Raising a lower bound for paired electrons, a few operators at a time: 6 electrons in 7 orbitals of trimethylaluminium with its C4–H13 bond stretched to 1.55 Å

Trimethylaluminium (C₃H₉Al, SMILES C[Al](C)C, with its heavy atoms numbered from the left), with its C4–H13 bond stretched from 1.10 to 1.55 Å. Bond lengths in Å: Al–C4 2.00; C4–H12 1.10. We keep 6 electrons in 7 localized RHF/6-31G orbitals, and freeze the other 34. Filled in the mean field: 1 = σ(C4–H12), 2 = σ(C4–H13), 3 = σ(Al–C4). Empty: 4 = p(Al), 5 = σ*(Al–C4), 6 = σ*(C4–H13), 7 = σ*(C4–H12).

We keep only the states in which every orbital is empty or holds a pair (seniority zero), so that each orbital is a pseudospin. Let b_p remove the pair from orbital p, and n_p = b_p†b_p. Operators on different orbitals commute, b_p b_p = 0 and b_p b_p† = 1 − n_p. Then H = Σ ε_p n_p + Σ_(p<q) [V_pq n_p n_q + K_pq (b_p†b_q + b_q†b_p)], where ε is the energy of a pair, V the repulsion of two pairs and K the exchange integral. It is defined by these rounded values, in millihartree, and any others are zero.
ε1 = −4958, ε2 = −4229, ε3 = −4593, ε4 = −2114, ε5 = −2151, ε6 = −3639, ε7 = −3279
V12 = 1393, V13 = 1567, V14 = 814, V15 = 1056, V16 = 1535, V17 = 2206, V23 = 1389, V24 = 775, V25 = 957, V26 = 1774, V27 = 1399, V34 = 1084, V35 = 1317, V36 = 1525, V37 = 1591, V45 = 1076, V46 = 792, V47 = 812, V56 = 1024, V57 = 1067, V67 = 1555
K12 = 17, K13 = 22, K14 = 6, K15 = 8, K16 = 22, K17 = 156, K23 = 22, K24 = 9, K25 = 6, K26 = 157, K27 = 14, K34 = 13, K35 = 60, K36 = 25, K37 = 24, K45 = 15, K46 = 5, K47 = 3, K56 = 8, K57 = 9, K67 = 20

E₀ is the lowest energy of this H for 3 pairs. Leaving out states can only raise the energy, so a lower bound for this H is not one for the whole active space. ⟨H⟩ is linear in the moments, the expectation values of normal-ordered products. As H is real, we can take the state to be real, so that a product and its adjoint have the same moment. Minimizing ⟨H⟩ over all values of the moments that meet a chosen set of necessary conditions is a semidefinite program, and gives a lower bound (the moment or sum-of-squares hierarchy, or bootstrap).

The conditions that we impose are:
- Products of occupations have the moments of some probability distribution over determinants with 3 pairs. Any other moment has the box bounds ±0.5.
- The square O†O has ⟨O†O⟩ ≥ 0 for every real combination O of the operators in a chosen basis, so that their moment matrix ⟨A†B⟩ is positive semidefinite. The basis can hold products of b, b† and n on up to two orbitals. The matrix has a block for each change in the number of pairs: b (with nb), b† (with nb†), b†b (with 1, n and nn), bb and b†b†. A moment enters the program when it first appears in H or in a condition, so a larger basis can bring new unknowns. So we test a candidate on the known part of its matrix, leaving out the operators whose products with it are new moments.

This H is small enough to diagonalize, so we do that first. To make a trial state, we take the main kets of the exact lowest state, and optimize and round their amplitudes. This trial state, which we don't normalize, gives an upper bound. Its kets list the orbitals that hold a pair.
ψ = 200|1 2 3⟩ − 35|1 3 6⟩ − 18|2 3 7⟩ − 8|1 2 5⟩ − 3|1 2 6⟩ + 3|3 6 7⟩ − 2|1 2 4⟩ − 2|2 3 6⟩ − 2|1 2 7⟩ + |1 5 6⟩
Its energy is U ≈ −9475.808, and its correlation energy, counted from its first ket, is 45. The orbitals hold 1.98, 1.94, 2.00, 0.00, 0.00, 0.06 and 0.02 electrons. By the gap we mean U minus the lower bound, and by a gain or loss a rise or fall of the lower bound. We also use E₀ to judge our progress and decide when to stop.

We start with these operators in the basis:
Block b†: b1†, b2†, b3†, b4†, b5†, b6†, b7†
The bound is then −9519.7.

At each step we look for single operators or small groups that would rule out the current minimizer, and shortlist them, mainly by cheap estimates that use ψ. We try each candidate by solving again, and keep the one that raises the bound most per operator. Those that we show or work through are picked afterwards: the winner, and a sample that favours large gains and violations. Choices are made before rounding, and ties or very near ties are broken arbitrarily. Gains, losses and computed bounds follow from the rounded gaps, so a very small gain or loss shows as zero. Moments, matrix entries, weights and other diagnostics are each rounded from unrounded values, so they can disagree in the last digits, or show as zero when small. Numbers are computed in floating point unless they are called proved. Proved bounds are rounded outwards, and the windows between them come from the printed numbers, as do percentages. By the minimizer we mean the optimal moments, taken near their analytic centre if they aren't unique.

The dual solution is a certificate: it writes ⟨H⟩ as the bound plus nonnegative terms, such as weighted squares. A term's slack is its value in ψ, so the slacks add up to the gap and show where the bound, or ψ, falls short. In a tight certificate, an operator's square can therefore have a large weight only if the operator nearly annihilates ψ. A certificate's split into squares isn't unique, so squares that we quote in different places can come from different splits.

Step 1. The gap is 43.9. We try 27 candidates, and show 11.
Terms with most slack, taking at most one from each block: the square of b3† + 0.55 b1† + 0.52 b6† + 0.48 b5† + … with weight 32 has 16; 23(0.5 + ⟨b6†b7⟩) has 11; 22(0.5 + ⟨b4†b5⟩) has 11.
(a) The minimizer has ⟨b4†b5⟩ = −0.5 (0.00 in ψ; coefficient 30 in ⟨H⟩, counting every term with this moment), ⟨n4⟩ = 0.01, ⟨n5⟩ = 0 and ⟨n4n5⟩ = 0. For O = b5†b4 + n5,
⟨O†O⟩ = [⟨n4⟩ − ⟨n4n5⟩] + ⟨n5⟩ + 2⟨b4†b5⟩ = 0.01 + 0.00 − 1.00 = −0.99, against less than 0.01 in ψ.
Adding b5†b4 and n5 would constrain ⟨b4†b5⟩, whose box-bound term has slack 11.0. They gain 11.7.
(b) For O = n4b5† + 0.4 b4†,
⟨O†O⟩ = [⟨n4⟩ − ⟨n4n5⟩] + 0.16[1 − ⟨n4⟩] + 0.8⟨b4†b5⟩ = 0.01 + 0.16 − 0.40 = −0.23, against 0.16 in ψ.
Adding n4b5† would bring in 5 new moments, and constrain ⟨b4†b5⟩, whose box-bound term has slack 11.0. It gains 9.2.
(c) For O = n5b4† + 0.4 b5†,
⟨O†O⟩ = [⟨n5⟩ − ⟨n4n5⟩] + 0.16[1 − ⟨n5⟩] + 0.8⟨b4†b5⟩ = 0.00 + 0.16 − 0.40 = −0.24, against 0.16 in ψ.
Adding n5b4† would bring in 5 new moments, and constrain ⟨b4†b5⟩, whose box-bound term has slack 11.0. It gains 11.3.
Gains from other candidates: n4 and b4†b5 → 11.7; b4 and b5 → 11.7; b5, b6 and b7 → 21.6; n7b4† → 0.7; n6b5† → 0.6; n7b5† → 3.5; n6b7† → 8.0; n7b6† → 10.9.
We keep n5b4†. The new certificate has n5b4† in the square of n5b4† + 0.03 b5†, with weight 436, and its cross terms with n5b4† supply 24 of the coefficient 30 of ⟨b4†b5⟩ in ⟨H⟩.

Step 2. The gap is 32.6. We try 27 candidates, and show 11.
Terms with most slack: the square of b3† + 0.57 b6† + 0.56 b1† + 0.48 b7† + … with weight 29 has 18; 19(0.5 + ⟨b6†b7⟩) has 10.
(a) The minimizer has ⟨b6†b7⟩ = −0.5 (0.00 in ψ; coefficient 40 in ⟨H⟩), ⟨n6⟩ = 0.02 and ⟨n7⟩ = 0. For O = b6 + b7,
⟨O†O⟩ = ⟨n6⟩ + ⟨n7⟩ + 2⟨b6†b7⟩ = 0.02 + 0.00 − 1.00 = −0.98, against 0.04 in ψ.
Adding b6 and b7 gains 11.7.
(b) The minimizer has ⟨n6n7⟩ = 0. For O = n6b7† + n7b6†,
⟨O†O⟩ = [⟨n6⟩ − ⟨n6n7⟩] + [⟨n7⟩ − ⟨n6n7⟩] + 2⟨b6†b7⟩ = 0.02 + 0.00 − 1.00 = −0.98, against 0.04 in ψ.
Adding n6b7† and n7b6† would bring in 12 new moments. They gain 11.8, and separately they gain 7.5 and 10.3.
(c) For O = n6 + b6†b7,
⟨O†O⟩ = ⟨n6⟩ + [⟨n7⟩ − ⟨n6n7⟩] + 2⟨b6†b7⟩ = 0.02 + 0.00 − 1.00 = −0.98, against 0.04 in ψ.
Adding n6 and b6†b7 gains 11.8.
Gains from other candidates: b7†b6 and n7 → 11.7; b5, b6 and b7 → 23.9; n4b5† → 0.4; n6b4† → 0.8; n4b7† → 0.2; n6b5† → 1.5; n5b7† → 3.7; n7b6† → 10.3.
We keep n7b6†. The new certificate has n7b6† in the square of n7b6† + 0.09 b7†, with weight 137, and its cross terms with n7b6† supply 26 of the coefficient 40 of ⟨b6†b7⟩ in ⟨H⟩.

Step 3. The gap is 22.28. We try 29 candidates, and show 10.
(a) The minimizer has ⟨b5†b7⟩ = −0.5 (0.00 in ψ; coefficient 18 in ⟨H⟩), ⟨n5⟩ = 0.00 and ⟨n5n7⟩ = 0. For O = n5b7† + 0.4 b5†,
⟨O†O⟩ = [⟨n5⟩ − ⟨n5n7⟩] + 0.16[1 − ⟨n5⟩] + 0.8⟨b5†b7⟩ = 0.00 + 0.16 − 0.40 = −0.24, against 0.16 in ψ.
Adding n5b7† would bring in 4 new moments. It gains 5.84.
(b) The minimizer has ⟨n7⟩ = 0.01. For O = n5b7† + n7b5†,
⟨O†O⟩ = [⟨n5⟩ − ⟨n5n7⟩] + [⟨n7⟩ − ⟨n5n7⟩] + 2⟨b5†b7⟩ = 0.00 + 0.01 − 1.00 = −0.99, against 0.01 in ψ.
Adding n5b7† and n7b5† would bring in 8 new moments. They gain 6.17, and separately they gain 5.84 and 5.25.
Gains from other candidates: n5 and b5†b7 → 6.17; b7†b5 and b7†b6 → 5.27; b7†b5 and n7 → 6.17; b5 and b7 → 6.17; n4b7† → 1.39; n6b5† → 3.92; n7b5† → 5.25; n6b7† → 1.44.
We keep n5b7†.

Step 4. The gap is 16.44. We try 30 candidates, and show 7.
Terms with most slack: 10(0.5 + ⟨b5†b6⟩) has 5.2; the square of b3† + 0.9 n7b6† + 0.87 b1† + 0.65 b2† + … with weight 114 has 3.4; 5.6(0.5 + ⟨b4†b6⟩) has 2.8.
(a) The minimizer has ⟨b5†b6⟩ = −0.5 (0.00 in ψ; coefficient 16 in ⟨H⟩), ⟨n5⟩ = 0.00 and ⟨n6⟩ = 0.03. For O = b5 + b6,
⟨O†O⟩ = ⟨n5⟩ + ⟨n6⟩ + 2⟨b5†b6⟩ = 0.00 + 0.03 − 1.00 = −0.97, against 0.03 in ψ.
Adding b5 and b6 would constrain ⟨b5†b6⟩, whose box-bound term has slack 5.2. They gain 5.33.
(b) The minimizer has ⟨n5n6⟩ = 0.00. For O = n5b6† + 0.4 b5†,
⟨O†O⟩ = [⟨n5⟩ − ⟨n5n6⟩] + 0.16[1 − ⟨n5⟩] + 0.8⟨b5†b6⟩ = 0.00 + 0.16 − 0.40 = −0.24, against 0.16 in ψ.
Adding n5b6† would bring in the new moments ⟨n5b1†b6⟩, ⟨n5b2†b6⟩ and ⟨n5b3†b6⟩, and constrain ⟨b5†b6⟩, whose box-bound term has slack 5.2. It gains 5.33.
Gains from other candidates: b4, b5 and b6 → 9.32; n4b7† → 2.02; n4b7† and n7b4† → 2.05; n7b5† → 0.33; n6b7† → 1.82.
We keep n5b6†. The new certificate has n5b6† in the square of n5b7† + 0.96 n5b6† + 0.28 n7b6† + 0.08 b5† + …, with weight 77, and its cross terms with n5b6† supply 11 of the coefficient 16 of ⟨b5†b6⟩ in ⟨H⟩.

In tables, O combines the new operators, and perhaps some already in the basis, so that its square has a negative average at the minimizer.

Step 5. The gap is 11.11. We try 30 candidates, and show 10.
The off-diagonal moments that lower the minimizer's energy most, relative to ψ, are ⟨b4†b6⟩ = −0.5 (0.00 in ψ; coefficient 10 in ⟨H⟩), ⟨b6†b7⟩ = −0.09 (0.00 in ψ; coefficient 40 in ⟨H⟩) and ⟨b4†b7⟩ = −0.5 (0.00 in ψ; coefficient 6 in ⟨H⟩).
The minimizer has ⟨b4†b7⟩ = −0.5 (0.00 in ψ; coefficient 6 in ⟨H⟩), ⟨n4⟩ = 0.00 and ⟨n4n7⟩ = 0. For O = n4b7† + 0.4 b4†,
⟨O†O⟩ = [⟨n4⟩ − ⟨n4n7⟩] + 0.16[1 − ⟨n4⟩] + 0.8⟨b4†b7⟩ = 0.00 + 0.16 − 0.40 = −0.24, against 0.16 in ψ.
Adding n4b7† would bring in 6 new moments, and constrain ⟨b4†b7⟩, whose box-bound term has slack 2.0. It gains 1.91.
Other candidates:
add | O | ⟨O†O⟩ | in ψ | gain
b6†b4, n6 | b6†b4 + n6 | −1.0 | 0.03 | 3.08
b7†b4, b7†b6 | b7†b4 + b7†b6 | −1.1 | 0.03 | 3.28
b4, b6 | b4 + b6 | −1.0 | 0.03 | 3.03
b4, b6, b7 | b4 + 0.8 b7 + 0.7 b6 | −1.6 | 0.02 | 6.72
n4b5† | n4b5† + n5b4† | −0.086 | 0.0024 | 0.86
n4b6† | n4b6† + 0.4 b4† | −0.24 | 0.16 | 3.08
n4b7†, n7b4† | n4b7† + n7b4† | −1.0 | 0.01 | 2.02
n7b4† | n7b4† + 0.4 b7† | −0.23 | 0.17 | 1.71
n6b5† | n5b6† + 0.7 n6b5† | −0.033 | 0.017 | 0.09
We keep n4b6†. The new certificate has n4b6† in the square of n4b6† + 0.39 n5b6† − 0.31 n5b4† + 0.03 b4† + …, with weight 119, and its cross terms with n4b6† supply 6.2 of the coefficient 10 of ⟨b4†b6⟩ in ⟨H⟩.

Step 6. The gap is 8.03. We try 26 candidates, and show 8.
Terms with most slack: the square of n7b6† + 0.84 b3† + 0.79 b1† + 0.61 b2† + … with weight 124 has 3.2; 3.9(0.5 + ⟨b4†b7⟩) has 2.0.
(a) The minimizer has ⟨b4†b7⟩ = −0.5 (0.00 in ψ; coefficient 6 in ⟨H⟩), ⟨n4⟩ = 0.00, ⟨n7⟩ = 0.01 and ⟨n4n7⟩ = 0. For O = n4b7† + n7b4†,
⟨O†O⟩ = [⟨n4⟩ − ⟨n4n7⟩] + [⟨n7⟩ − ⟨n4n7⟩] + 2⟨b4†b7⟩ = 0.00 + 0.01 − 1.00 = −0.99, against 0.01 in ψ.
Adding n4b7† and n7b4† would bring in 8 new moments. They gain 2.08, and separately they gain 2.02 and 2.00.
(b) For O = n4b7† + 0.4 b4†,
⟨O†O⟩ = [⟨n4⟩ − ⟨n4n7⟩] + 0.16[1 − ⟨n4⟩] + 0.8⟨b4†b7⟩ = 0.00 + 0.16 − 0.40 = −0.24, against 0.16 in ψ.
Adding n4b7† would bring in 4 new moments. It gains 2.02.
(c) For O = b4 + b7,
⟨O†O⟩ = ⟨n4⟩ + ⟨n7⟩ + 2⟨b4†b7⟩ = 0.00 + 0.01 − 1.00 = −0.99, against 0.01 in ψ.
Adding b4 and b7 gains 1.95.
Gains from other candidates: b5†b4 and b5†b7 → 1.96; n4b5† → 0.80; n6b4† → 0.25; n7b4† → 2.00; n6b7† → 1.83.
We keep n4b7†.

Step 7. The gap is 6.01. We try 28 candidates, and show 9.
Terms with most slack: the square of n7b6† + 0.88 b3† + 0.8 b1† + 0.61 b2† + … with weight 122 has 3.2.
(a) The minimizer has ⟨b6†b7⟩ = −0.10 (0.00 in ψ; coefficient 40 in ⟨H⟩), ⟨n6⟩ = 0.03, ⟨n7⟩ = 0.01 and ⟨n6n7⟩ = 0. For O = n7b6† + 0.9 n6b7†,
⟨O†O⟩ = [⟨n7⟩ − ⟨n6n7⟩] + 0.81[⟨n6⟩ − ⟨n6n7⟩] + 1.8⟨b6†b7⟩ = 0.010 + 0.024 − 0.180 = −0.146, against 0.034 in ψ.
Adding n6b7† would bring in 6 new moments. It gains 1.63.
(b) The minimizer has ⟨b4†b5⟩ = −0.036 (0.00 in ψ; coefficient 30 in ⟨H⟩), ⟨n4⟩ = 0.004, ⟨n5⟩ = 0.001 and ⟨n4n5⟩ = 0. For O = n4b5† + n5b4†,
⟨O†O⟩ = [⟨n4⟩ − ⟨n4n5⟩] + [⟨n5⟩ − ⟨n4n5⟩] + 2⟨b4†b5⟩ = 0.004 + 0.001 − 0.072 = −0.067, against 0.0024 in ψ.
Adding n4b5† would bring in 4 new moments. It gains 0.57.
(c) The minimizer has ⟨n4b5†b6⟩ = −0.013 (0.000 in ψ; coefficient 0 in ⟨H⟩) and ⟨n4n6⟩ = 0.0032 (0.0000 in ψ). For A = n4b6† and B = n6b5†,
⟨A†A⟩ = ⟨n4⟩ − ⟨n4n6⟩ = 0.0004
⟨A†B⟩ = ⟨n4b5†b6⟩ = −0.0126, ⟨B†B⟩ = ⟨n6⟩ − ⟨n5n6⟩ = 0.028
So O = A + 0.4B has ⟨O†O⟩ = −0.0052, against 0.0049 in ψ.
Adding n6b5† would bring in 6 new moments. It gains 0.05.
Gains from other candidates: b4†b2, b4†b6 and b4†b7 → 2.23; b4†b6 and b4†b7 → 1.62; b2, b6 and b7 → 1.68; b6 and b7 → 1.51; n5b3† → 0.23; n7b4† → 0.06.
We keep n6b7†. The new certificate has n6b7† in the square of n7b6† + 0.42 n5b6† − 0.36 n5b7† + 0.13 n6b7† + …, with weight 118, and its cross terms with n6b7† supply 30 of the coefficient 40 of ⟨b6†b7⟩ in ⟨H⟩.

Step 8. The gap is 4.38. We try 28 candidates, and show 11.
(a) The minimizer has ⟨n6b5†b7⟩ = −0.076 (0.00 in ψ; coefficient 0 in ⟨H⟩), ⟨n5⟩ = 0.00, ⟨n6⟩ = 0.03, ⟨n5n6⟩ = 0.00 and ⟨n5n7⟩ = 0. For O = n5b7† + 0.8 n6b5†,
⟨O†O⟩ = [⟨n5⟩ − ⟨n5n7⟩] + 0.64[⟨n6⟩ − ⟨n5n6⟩] + 1.6⟨n6b5†b7⟩ = 0.000 + 0.019 − 0.122 = −0.103, against 0.021 in ψ.
Adding n6b5† would bring in 5 new moments. It gains 0.08.
(b) The minimizer has ⟨n7⟩ = 0.000 (0.008 in ψ), ⟨n1⟩ = 0.99, ⟨n1n4⟩ = 0.00, ⟨n4n7⟩ = 0.000, ⟨b1†b7⟩ = −0.097 and ⟨n4b1†b7⟩ = −0.001. For O = b4†b7 + 0.1 b4†b1,
⟨O†O⟩ = [⟨n7⟩ − ⟨n4n7⟩] + 0.01[⟨n1⟩ − ⟨n1n4⟩] + 0.2[⟨b1†b7⟩ − ⟨n4b1†b7⟩] = 0.0000 + 0.0099 − 0.0192 = −0.0093, against 0.00022 in ψ.
Adding b4†b1 and b4†b7 gains 0.72.
(c) The minimizer has ⟨n1n7⟩ = 0. For O = n7b1† + 0.1 b7†,
⟨O†O⟩ = [⟨n7⟩ − ⟨n1n7⟩] + 0.01[1 − ⟨n7⟩] + 0.2⟨b1†b7⟩ = 0.0000 + 0.0100 − 0.0194 = −0.0094, against 0.00012 in ψ.
Adding n7b1† would bring in 7 new moments. It gains 0.72.
Gains from other candidates: b5†b4 and b5†b7 → 0.23; b1 and b7 → 0.71; n4b1† → 0.55; n4b2† → 0.67; n7b3† → 0.28; n6b4† → 0.06; n7b4† → 0.37; b2†b4† and b4†b6† → 0.66.
We keep n7b1†. To see why n7b1† and b7† go together, note that n7b1†|2 3 7⟩ = b7†|1 2 3⟩. These kets have amplitudes −18 and 200 in ψ, so they cancel in n7b1† + 0.09 b7†. Its square averages to 0.000016 in ψ, against 0.0080 for n7b1† alone. The new certificate has n7b1† in the square of n7b1† − 0.11 n5b7† − 0.09 n4b7† + 0.09 b7† + …, with weight 112.

Step 9. The gap is 3.66. We try 27 candidates, and show 7.
Terms with most slack: the square of b3† + 0.78 n5b4† + 0.39 b1† + 0.36 b2† + … with weight 292 has 1.9.
(a) The minimizer has ⟨b4†b5⟩ = −0.033 (0.000 in ψ; coefficient 30 in ⟨H⟩), ⟨n4⟩ = 0.004, ⟨n5⟩ = 0.001 and ⟨n4n5⟩ = 0. For O = n4b5† + n5b4†,
⟨O†O⟩ = [⟨n4⟩ − ⟨n4n5⟩] + [⟨n5⟩ − ⟨n4n5⟩] + 2⟨b4†b5⟩ = 0.004 + 0.001 − 0.066 = −0.061, against 0.0024 in ψ.
Adding n4b5† would bring in 6 new moments. It gains 0.53.
(b) For O = b4 + b5,
⟨O†O⟩ = ⟨n4⟩ + ⟨n5⟩ + 2⟨b4†b5⟩ = 0.004 + 0.001 − 0.066 = −0.061, against 0.0024 in ψ.
Adding b4 and b5 gains 0.53.
(c) The minimizer has ⟨n7b4†b6⟩ = −0.063 (0.00 in ψ; coefficient 0 in ⟨H⟩), ⟨n6⟩ = 0.03, ⟨n7⟩ = 0.01, ⟨n4n6⟩ = 0.00 and ⟨n6n7⟩ = 0. For O = n7b6† + 0.9 n6b4†,
⟨O†O⟩ = [⟨n7⟩ − ⟨n6n7⟩] + 0.81[⟨n6⟩ − ⟨n4n6⟩] + 1.8⟨n7b4†b6⟩ = 0.010 + 0.024 − 0.113 = −0.079, against 0.032 in ψ.
Adding n6b4† would bring in 5 new moments. It gains 0.07.
Gains from other candidates: n4 and b4†b5 → 0.53; n5b3† → 0.22; n7b4† → 0.05; n6b5† → 0.14.
We keep n4b5†. The new certificate has n4b5† in the square of n5b4† + 0.34 n4b5† − 0.14 n5b7† − 0.11 n5b6† + …, with weight 41, and its cross terms with n4b5† supply 28 of the coefficient 30 of ⟨b4†b5⟩ in ⟨H⟩.

Step 10. The gap is 3.13. We try 27 candidates, and show 6.
Off the diagonal, the energy is lowered most by ⟨b3†b5⟩ = −0.061 (−0.039 in ψ; coefficient 120 in ⟨H⟩), ⟨b6†b7⟩ = −0.013 (0.001 in ψ; coefficient 40 in ⟨H⟩) and ⟨b3†b7⟩ = −0.020 (−0.010 in ψ; coefficient 48 in ⟨H⟩).
add | O | ⟨O†O⟩ | in ψ | gain
n6b4, n6b7 | n6b4 + n6b7 | −0.11 | <0.001 | 0.03
n4b2† | b2† − 0.6 n4b2† + 0.18 b6† | −0.0032 | 0.00004 | 0.20
n4b3† | b3† − 0.7 n4b3† + 0.06 b5† | −0.0029 | 0.00076 | 0.82
n5b3† | n5b3† + 0.06 b5† | −0.0033 | 0.00044 | 0.55
n7b4† | n4b7† + n7b4† | −0.12 | 0.008 | 0.18
b3†b4†, b4†b5† | b3†b4† + 0.06 b4†b5† | −0.0033 | 0.00076 | 0.55
We keep n4b3†.

Step 11. The gap is 2.312. We try 25 candidates, and show 8.
Off the diagonal, the energy is lowered most by ⟨b5†b7⟩ = −0.05 (0.00 in ψ; coefficient 18 in ⟨H⟩), ⟨b5†b6⟩ = −0.05 (0.00 in ψ; coefficient 16 in ⟨H⟩) and ⟨b3†b5⟩ = −0.045 (−0.039 in ψ; coefficient 120 in ⟨H⟩).
add | O | ⟨O†O⟩ | in ψ | gain
b4†b5, b4†b6, b4†b7 | b4†b5 + 0.8 b4†b7 + 0.6 b4†b6 | −0.13 | 0.020 | 0.751
n5, b5†b6, b5†b7 | n5 + 0.8 b5†b7 + 0.6 b5†b6 | −0.13 | 0.020 | 0.751
n5, b5†b7 | n5 + 0.9 b5†b7 | −0.077 | 0.0088 | 0.488
b7†b5, n7 | b7†b5 + 0.9 n7 | −0.077 | 0.0088 | 0.489
b5, b6, b7 | b5 + 0.8 b7 + 0.6 b6 | −0.13 | 0.020 | 0.751
b5, b7 | b5 + 0.9 b7 | −0.077 | 0.0088 | 0.488
n6b5† | n5b6† + 0.7 n6b5† | −0.048 | 0.017 | 0.353
n7b5† | n5b7† + 0.9 n7b5† | −0.077 | 0.0088 | 0.491
We keep n7b5†.

Step 12. The gap is 1.821. We try 20 candidates, and show 8.
Terms with most slack: the square of n5b6† + 0.79 b1† − 0.58 n4b6† − 0.5 n7b1† + … with weight 104 has 0.73.
add | O | ⟨O†O⟩ | in ψ | gain
b4†b2, b4†b5, b4†b6 | b4†b5 + b4†b6 + 0.2 b4†b2 | −0.074 | 0.0036 | 0.262
n1b6† | b6† − n1b6† − n7b6† − 0.4 n4b6† + 0.2 n7b1† | −0.00013 | 0.00043 | 0.258
n7b2† | n7b2† − 0.1 n6b7† + 0.01 b7† | −0.00035 | 0.00058 | 0.021
n3b6† | n5b6† − 0.6 b3† − 0.6 b6† + 0.6 n3b6† | −0.00080 | 0.0010 | 0.201
n6b3† | n6b3† − 0.8 n5b6† | −0.00084 | 0.0012 | 0.068
n7b4† | n4b7† + 0.8 n7b4† | −0.023 | 0.0054 | 0.050
n6b5† | n5b6† + 0.7 n6b5† | −0.038 | 0.017 | 0.243
b3b5, b5b6 | b3b5 − b5b6 | −0.0034 | 0.00002 | 0.254
We keep n1b6†. Note that n1b6†|1 2 3⟩ = b6†|1 2 3⟩. So this ket of ψ is annihilated by n1b6† − b6†. Its square averages to 0.008 in ψ, against 1.0 for n1b6† alone. The new certificate has n1b6† in the square of n7b1† − 0.55 b1† − 0.55 n1b6† + 0.54 b6† + …, with weight 618.

Step 13. The gap is 1.563. We try 25 candidates, and show 7.
Off the diagonal, the energy is lowered most by ⟨b5†b6⟩ = −0.04 (0.00 in ψ; coefficient 16 in ⟨H⟩), ⟨b3†b5⟩ = −0.044 (−0.039 in ψ; coefficient 120 in ⟨H⟩), ⟨b6†b7⟩ = −0.011 (0.001 in ψ; coefficient 40 in ⟨H⟩) and ⟨b2†b7⟩ = −0.011 (0.000 in ψ; coefficient 28 in ⟨H⟩).
add | O | ⟨O†O⟩ | in ψ | gain
b5†b2, n5, b5†b6 | n5 + b5†b6 + 0.2 b5†b2 | −0.077 | 0.0036 | 0.271
n5b3, n5b6 | n5b3 − n5b6 | −0.0036 | 0.00002 | 0.262
n1b4† | n4b6† − 0.6 b4† + 0.6 n1b4† | −0.025 | 0.0030 | 0.006
n6b4† | n4b7† + 0.8 n6b4† | −0.067 | 0.019 | 0.094
n7b4† | n7b4† + 0.8 n6b7† | −0.060 | 0.027 | 0.087
n6b5† | n5b6† + 0.7 n6b5† | −0.040 | 0.017 | 0.253
b3b5, b5b6 | b3b5 − b5b6 | −0.0036 | 0.00002 | 0.262
We keep n6b5†. The new certificate has n6b5† in the square of n5b6† − 0.17 n7b6† + 0.15 b6† + 0.07 n6b5† + …, with weight 90, and its cross terms with n6b5† supply 14 of the coefficient 16 of ⟨b5†b6⟩ in ⟨H⟩.

Step 14. The gap is 1.310. We try 26 candidates, and show 12.
Terms with most slack: the square of b2† + 0.8 b3† + 0.59 b1† − 0.4 n4b3† + … with weight 458 has 0.50.
(a) The minimizer has ⟨n6⟩ = 0.0321 (0.0300 in ψ). For A = b3†, B = n6b3† and C = b5†,
⟨A†A⟩ = 1 − ⟨n3⟩ = 0.0027
⟨A†B⟩ = ⟨n6⟩ − ⟨n3n6⟩ = 0.0024, ⟨B†B⟩ = ⟨n6⟩ − ⟨n3n6⟩ = 0.0024
⟨A†C⟩ = ⟨b3†b5⟩ = −0.045, ⟨B†C⟩ = ⟨n6b3†b5⟩ = −0.001, ⟨C†C⟩ = 1 − ⟨n5⟩ = 1.00
So O = A − 0.7B + 0.04C has ⟨O†O⟩ = −0.0014, against 0.00025 in ψ.
Adding n6b3† would bring in 7 new moments. It gains 0.208.
(b) The minimizer has ⟨n6b4†b7⟩ = −0.058 (0.00 in ψ; coefficient 0 in ⟨H⟩), ⟨n4n6⟩ = 0 and ⟨n6n7⟩ = 0. For O = b4b6 + b6b7,
⟨O†O⟩ = ⟨n4n6⟩ + ⟨n6n7⟩ + 2⟨n6b4†b7⟩ = 0.000 + 0.000 − 0.116 = −0.116, against less than 0.001 in ψ.
Adding b4b6 and b6b7 gains 0.010. The new minimizer satisfies this square mainly by moving ⟨n6b4†b7⟩ from −0.058 to 0.
Gains from other candidates: b4†b3 and b4†b5 → 0.117; b6†b3 and b6†b5 → 0.156; n6b1† → 0.023; n1b7† → 0.180; n6b2† → 0.017; n5b3† → 0.117; n6b4† → 0.095; n7b4† → 0.087; b3†b6† and b5†b6† → 0.128; b3†b6†, b5†b6† and b6†b7† → 0.158.
We keep n6b3†.

Steps 15 to 27, showing only what we keep:
step | gap | add | O | ⟨O†O⟩ | in ψ | gain
15 | 1.102 | n1b7† | b7† − n1b7† + 0.8 n7b6† | −0.010 | 0.0065 | 0.181
16 | 0.921 | n5b3† | b3† − n5b3† + 0.02 b6† + 0.015 b4† + 0.015 b7† | −0.00014 | 0.000093 | 0.052
17 | 0.869 | n3b6† | n6b3† − 0.7 n5b6† − 0.6 n4b6† + 0.58 b6† − 0.56 n3b6† | −0.00024 | 0.00011 | 0.051
18 | 0.818 | n6b4† | n4b6† + 0.8 n4b3† + 0.7 n6b4† | −0.020 | 0.015 | 0.051
19 | 0.767 | n7b4† | n4b7† + 0.8 n7b4† | −0.026 | 0.0054 | 0.060
20 | 0.707 | n6b2† | b2† − n6b2† + 0.01 b4† + 0.01 b7† | −0.00024 | 0.00020 | 0.042
21 | 0.665 | n4b2† | b2† − 0.7 n4b2† + 0.17 b6† + 0.01 b7† | −0.00013 | 0.00013 | 0.046
22 | 0.619 | n1b5† | n5b7† + 0.9 n7b5† − 0.6 b5† + 0.6 n1b5† | −0.0041 | 0.0031 | 0.032
23 | 0.587 | b1b2, b1b6, b1b7 | b1b6 + b1b7 + 0.2 b1b2 | −0.0069 | 0.0012 | 0.092
24 | 0.495 | b1b5 | b1b5 + b1b6 + 0.2 b1b2 | −0.011 | 0.0035 | 0.023
25 | 0.472 | b1b3 | b1b5 + 0.04 b1b3 | −0.0015 | <0.00001 | 0.023
26 | 0.449 | n1b3† | n1b3† − 0.9 b2† | −0.35 | 0.021 | 0.039
27 | 0.410 | b1†b6†, b1†b7†, b6†b7† | b1†b7† + 0.9 b1†b6† + 0.1 b6†b7† | −0.0034 | 0.00009 | 0.051

With 31 operators added, the bound is −9476.167 and the gap is 0.359. We stop here to keep the program small.

Gains from completing one block: b†b → 0.142; b → 0.142; b† → 0.062; bb → 0.078; b†b† → 0.053.
Putting every allowed operator into the basis would leave a gap of 0.217.

To see which of the first 18 choices still matter, we take each out of the final basis in turn:
operators | gain when added | loss if removed now
n5b4† | 11.3 | 0.409
n7b6† | 10.3 | 0.023
n5b7† | 5.84 | 0.005
n5b6† | 5.33 | 0.061
n4b6† | 3.08 | 0.100
n4b7† | 2.02 | 0.438
n6b7† | 1.63 | 0.056
n7b1† | 0.72 | 0.056
n4b5† | 0.53 | 0.357
n4b3† | 0.82 | 0.039
n7b5† | 0.491 | 0.001
n1b6† | 0.258 | 0.087
n6b5† | 0.253 | 0.084
n6b3† | 0.208 | 0.082
n1b7† | 0.181 | 0.099
n5b3† | 0.052 | 0.005
n3b6† | 0.051 | 0.006
n6b4† | 0.051 | 0.061

A cheaper search takes the candidate with the highest score per operator at each step, without trying the others. Let −v be the lowest eigenvalue that the candidate's block would have at the minimizer, and s the average in ψ of that eigenvector's square. From the same start, each score picks up to 13 operators, and stops sooner if it finds no candidate that fits. These are its picks, and the gap after each:
By the violation v: n5b7† and n7b5† → 40.2; n4b5† and n5b4† → 28.17; n4b6† and n6b4† → 25.88; n4b7† and n7b4† → 23.85; n5b6† and n6b5† → 18.26; n6b7† and n7b6† → 3.06; n7b1† → 2.558.
By the relative violation v/(v + s): n7b1† → 43.1; n5b3† → 42.8; n4b7† → 42.0; n7b4† → 42.0; n5b4† → 31.4; n4b5† → 30.8; n5b7† → 25.92; n7b5† → 25.44; n7b3† → 25.44; n1b3† → 25.39; n1b5† → 25.36; n1b4† → 25.36; n3b7† → 25.35.
By their product v²/(v + s): b5, b6 and b7 → 22.31; b4 → 3.17; b2 → 2.903; n7b1† → 2.103; n5b3† → 1.017; b1 → 0.890; n7b1 → 0.843; b3 → 0.462; n5b3 → 0.454; n7b4 → 0.451; n7b2 → 0.450.
The search above left 1.310 after 13 operators.

The sum-of-squares certificate for the conditions that we chose, rounded to rational numbers and verified in exact arithmetic, proves E₀ ≥ −9476.168. These are some of its main squares:
weight | operator | slack
3209 | n7b1† − 0.47 b1† − 0.13 b3† + 0.13 n1b3† + … | 0.042
1311 | b3† − 0.44 n4b3† − 0.37 n6b3† − 0.2 n5b3† + … | 0.027
1207 | b2† − 0.6 n6b2† − 0.18 n4b2† + 0.16 n6b3† + … | 0.087
765 | b1† − 0.28 n1b3† + 0.23 n1b7† + 0.15 n4b3† + … | 0.036
703 | n6b2† − 0.29 n4b2† + 0.17 b6† − 0.1 n6b3† + … | 0.012
578 | n5b3† + 0.44 n4b3† − 0.32 n1b3† − 0.25 n6b3† + … | 0.028
Note that n6b2†|1 3 6⟩ = b6†|1 2 3⟩. These kets have amplitudes −35 and 200 in ψ, so they cancel in n6b2† + 0.17 b6†. Its square averages to 0.00003 in ψ, against 0.030 for n6b2† alone.

With the trial state, we have proved −9476.168 ≤ E₀ ≤ −9475.808, a window of 0.360, or 0.80% of ψ's correlation energy. Our earlier diagonalization gave E₀ ≈ −9476.025, so the lower bound is off by 0.143 and the upper by 0.217.